The best order of 4 unequal parallel dipoles in a quartic well

4 classical particles move on the x axis: 1 of kind A (moment q = 3, trap energy 0.75x⁴), 2 of kind B (moment q = 4, trap energy x⁴) and 1 of kind C (moment q = 6, trap energy 1.5x⁴). A pair at distance r adds qq′/r³. Find the order in the ground state, and enclose its energy E₀.

Bounds, including the cost of other orders, are rounded outwards (lower ones down, upper ones up), and the closest rival's energy down and its slack up. Percentages come from the printed bounds.

In a fixed order each pair energy is convex in x′ − x, so it lies above its tangent at trial positions, a constant force 3qq′/r⁴. The particles then decouple. With G the net force on one from the others, minimizing qx⁴/4 − Gx gives E ≥ E_trial − Σ [qx⁴/4 − Gx + ¾(G⁴/q)^(1/3)] for that whole order. Take ACBB at −1.97, −0.72, 0.62, 1.83. For each later particle, a row gives the distance, the pair energy and the force on that particle.
A₁ | 1.25, 9.216, 22.118 | 2.59, 0.6907, 0.8 | 3.8, 0.2187, 0.173
C₂ | 1.34, 9.9746, 22.331 | 2.55, 1.4474, 1.703
B₃ | 1.21, 9.0316, 22.392
particle | G | qx³ | slack
A₁ | −23.091 | −22.936 | 0.00034
C₂ | −1.916 | −2.239 | 0.0058
B₃ | 0.739 | 0.953 | 0.0053
B₄ | 24.268 | 24.514 | 0.00075
The rows' pair energies sum to 10.1254 + 11.422 + 9.0316, and the trap adds 23.0620. The minimum for ACBB is therefore in [53.628, 53.642].

trial for ACBB | lower | upper | gap/E₀
equal spacing 1.3 from −2.05, matched to the equilibrium | 47.9 | 54.2 | 12%
equilibrium rounded to 0.1 | 51.7 | 53.9 | 4.1%
equilibrium rounded to 0.01 | 53.628 | 53.642 | 0.026%
equilibrium rounded to 0.001 | 53.63932 | 53.63998 | 0.0012%

The closest rival, ABCB, taken at −1.97, −0.83, 0.5, 1.83, has the unbalanced forces −0.002, −0.367, 0.701, −0.372, so it can't go below its energy less its slack, 53.845 − 0.056 = 53.789. Certifying all 6 orders (up to reflection) at their equilibria, in interval arithmetic, took under 0.01 s.
rank | order | spacings | E, at least
1 | ACBB | 1.25, 1.34, 1.21 | 53.63995
2 | ABCB | 1.14, 1.33, 1.33 | 53.843
3 | BACB | 1.13, 1.24, 1.32 | 54.511
4 | ABBC | 1.13, 1.20, 1.31 | 54.525
5 | BBAC | 1.18, 1.12, 1.22 | 55.19
6 | BABC | 1.11, 1.11, 1.30 | 55.38
The first equilibrium's energy is at most 53.63996. So 53.63995 ≤ E₀ ≤ 53.63996, and the ground state is ACBB. Any inequivalent order costs at least 0.20 more, about 0.37% of E₀.